Cutting a C₂₀H₁₄ anion with four hexagons into fragments: lower bounds in the extended Hubbard model

The neutral parent is C₂₀H₁₄, with the SMILES C=Cc1cc2ccc3cccc4c(C=C)cc(c1)c2c34. Its 20 carbons, numbered in that order, have one π orbital each, and the 23 bonds are 1–2–…–15, 16–17–18, 19–20, 3–18, 5–19, 8–20, 12–20, 13–16 and 17–19. The Hamiltonian is H = −Σ tᵢⱼhᵢⱼ + U Σ nᵢ↑nᵢ↓ + V Σ (nᵢ − 1)(nⱼ − 1), where hᵢⱼ = Σσ (c†ᵢσ cⱼσ + h.c.) hops along a bond. The hopping tᵢⱼ is 1.1 on 1–2 and 14–15, 0.9 on 2–3 and 13–14, and 1 on the other bonds, with U = 4 and V = 1 on the bonds.

We bound E₀, the lowest energy of this finite lattice model with 21 π electrons, using interacting pieces of at most six atoms.

Bounds are rounded outwards (lower ones down, upper ones up). Gaps and percentages come from the printed numbers.

From above, the best determinant found gives −10.016 and a matrix-product state of bond dimension 300 gives E₀ ≤ −12.522, with a hopping energy of −24.1. For a lower bound, put xᵢ = nᵢ − 1 and qᵢ = xᵢ²/2. Since Σxᵢ = 1, the on-site terms equal 4Σqᵢ + 2, and any multiple μ(Σxᵢ − 1) can be subtracted. If H is cut into pieces, E₀ is at least the sum of their lowest eigenvalues, each taken over all electron numbers N and spins S (Anderson's bound).

Start with the bonds. Each term is shared equally among those of the 23 pieces that contain it. Here μ = 2.4, which leaves a constant of 4.4. Like pieces share a row.

piece | how many | N, S | energy ≥
−1.1h₁₂ + 4q₁ + 2q₂ − 2.4x₁ − 1.2x₂ + x₁x₂ | 2 | 2, 0 | −1.544
−0.9h₂₃ + 2q₂ + (4/3)q₃ − 1.2x₂ − 0.8x₃ + x₂x₃ | 2 | 2, 0 | −1.528
−h₃₄ + (4/3)q₃ + 2q₄ − 0.8x₃ − 1.2x₄ + x₃x₄ | 10 | 2, 0 | −1.723
−h₅,₁₉ + (4/3)(q₅ + q₁₉) − 0.8(x₅ + x₁₉) + x₅x₁₉ | 6 | 2, 0 | −1.841
−h₆₇ + 2(q₆ + q₇) − 1.2(x₆ + x₇) + x₆x₇ | 3 | 2, 0 | −1.562

So E₀ ≥ 4.4 − 2×1.544 − 2×1.528 − 10×1.723 − 6×1.841 − 3×1.562 = −34.706. The pieces' ground states disagree: ⟨q₂⟩ is 0.177 in {1, 2} but 0.213 in {2, 3} (the trial state has 0.128). Moving a little of a term to the piece where it contributes the higher energy raises the sum.

The next table tunes the shares, then adds a free-electron piece that spans the whole graph (its minimum is −Σ|one-electron levels|), and then lets overlapping pieces trade terms Sᵢ·Sⱼ, xᵢxⱼ and longer hops that cancel in the sum. Each entry has its own tuned μ. A piece that lies inside a larger one is dropped. A linking piece is a bond that those rings miss, with its neighbours if that makes at most six.

pieces | how many | atoms in each | equal | tuned | free piece | trades | gap/hopping energy | seconds
bonds | 23 | 2 | −34.60 | −34.21 | −20.91 | −20.91 | 35% | 6.2
stars (an atom and its neighbours) | 18 | 3–4 | −18.52 | −15.92 | −15.92 | −15.71 | 13% | 8.1
connected triples | 34 | 3 | −21.82 | −19.37 | −17.77 | −17.40 | 20% | 15
hexagons with linking pieces | 6 | 5–6 | −16.99 | −16.36 | −15.72 | −15.34 | 12% | 23
connected sets of four | 59 | 4 | −21.60 | −15.70 | −15.70 | −15.16 | 11% | 200
bonds with all their neighbours | 21 | 4–6 | −18.46 | −15.15 | −15.15 | −14.34 | 7.5% | 91

For the bonds with all their neighbours, the three steps remove 56%, 0% and 14% of the equal shares' gap. The connected sets of four end above the hexagons with linking pieces, although the latter have up to six atoms.

Here is a whole certificate on the hexagons with linking pieces, with the shares from the column “free piece” rounded. Here μ = 1.2, which leaves a constant of 3.2. A piece's slack is its mean in the trial state less its bound.

piece | copies | N, S | energy ≥ | slack
−1.1h₁₂ − 0.9h₂₃ − 0.3(h₃₄ + h₃,₁₈) + 4(q₁ + q₂) + 2.6q₃ + 0.7(q₄ + q₁₈) − 1.2(x₁ + x₂) − 0.6x₃ − 0.2(x₄ + x₁₈) + x₁x₂ + x₂x₃ + 0.5x₃x₄ + 0.6x₃x₁₈ | 1 | 5, 1/2 | −1.993 | 0.189
−0.6(h₃₄ + h₃,₁₈) − 0.5(h₄₅ + h₁₇,₁₈) − 0.2(h₅,₁₉ + h₁₇,₁₉) + 1.4q₃ + 3.3(q₄ + q₁₈) + 2.2q₅ + 2q₁₇ + q₁₉ − 0.6(x₃ + x₁₇) − (x₄ + x₁₈) − 0.5x₅ − 0.3x₁₉ + 0.5(x₃x₄ + x₅x₁₉ + x₁₇x₁₉) + 0.4x₃x₁₈ + x₄x₅ + x₁₇x₁₈ | 1 | 7, 1/2 | −1.771 | 0.515
−0.6h₅₆ − 0.3(h₅,₁₉ + h₈,₂₀ + h₁₉,₂₀) − 0.9h₆₇ − 0.7h₇₈ + 1.8q₅ + 4(q₆ + q₇) + 1.9q₈ + 1.6q₁₉ + 1.5q₂₀ − 0.7x₅ − 1.2(x₆ + x₇) − 0.6x₈ − 0.5x₁₉ − 0.4x₂₀ + x₅x₆ + x₆x₇ + x₇x₈ + 0.5x₅x₁₉ + 0.4x₈x₂₀ + 0.6x₁₉x₂₀ | 1 | 6, 0 | −2.196 | 0.561
−0.7(h₈₉ + h₁₁,₁₂) − 0.2(h₈,₂₀ + h₁₂,₂₀) − h₉,₁₀ − 0.9h₁₀,₁₁ + 2.1q₈ + 4(q₉ + q₁₀ + q₁₁) + 2.2q₁₂ + 1.2q₂₀ − 0.6(x₈ + x₁₂) − 1.2(x₉ + x₁₀ + x₁₁) − 0.4x₂₀ + x₈x₉ + x₉x₁₀ + x₁₀x₁₁ + x₁₁x₁₂ + 0.6(x₈x₂₀ + x₁₂x₂₀) | 1 | 7, 1/2 | −2.622 | 0.495
−0.4(h₁₂,₁₃ + h₁₃,₁₆) − 0.8h₁₃,₁₄ − 1.1h₁₄,₁₅ + 0.6q₁₂ + 2.9q₁₃ + 4(q₁₄ + q₁₅) + 0.7q₁₆ − 0.2(x₁₂ + x₁₆) − 0.5x₁₃ − 1.2(x₁₄ + x₁₅) + 0.6(x₁₂x₁₃ + x₁₃x₁₆) + x₁₃x₁₄ + x₁₄x₁₅ | 1 | 6, 0 | −2.098 | 0.211
−0.3(h₁₂,₁₃ + h₁₇,₁₉ + h₁₉,₂₀) − 0.2h₁₂,₂₀ − 0.5(h₁₃,₁₆ + h₁₆,₁₇) + 1.2q₁₂ + 1.1q₁₃ + 3.3q₁₆ + 2q₁₇ + 1.4q₁₉ + 1.3q₂₀ − 0.4(x₁₂ + x₁₉ + x₂₀) − 0.6x₁₃ − x₁₆ − 0.5x₁₇ + 0.4(x₁₂x₁₃ + x₁₂x₂₀ + x₁₃x₁₆ + x₁₉x₂₀) + x₁₆x₁₇ + 0.5x₁₇x₁₉ | 1 | 6, 0 | −1.463 | 0.518
−0.1(h₃₄ + h₃,₁₈ + h₆₇ + h₁₀,₁₁ + h₁₃,₁₄ + h₁₃,₁₆) − 0.5(h₄₅ + h₅,₁₉ + h₈,₂₀ + h₁₆,₁₇ + h₁₇,₁₈ + h₁₇,₁₉) − 0.4(h₅₆ + h₁₉,₂₀) − 0.3(h₇₈ + h₈₉ + h₁₁,₁₂ + h₁₂,₁₃) − 0.6h₁₂,₂₀ − 0.1(x₁₃ + x₁₇) | 1 | free | −6.981 | 0.912

So E₀ ≥ 3.2 − 1.993 − 1.771 − 2.196 − 2.622 − 2.098 − 1.463 − 6.981 = −15.924. The slacks add up to 3.401, which is this certificate's gap up to rounding, and 27% of that lies in the free piece. The best entry in the table of all the cuts gives −14.34 ≤ E₀ ≤ −12.522.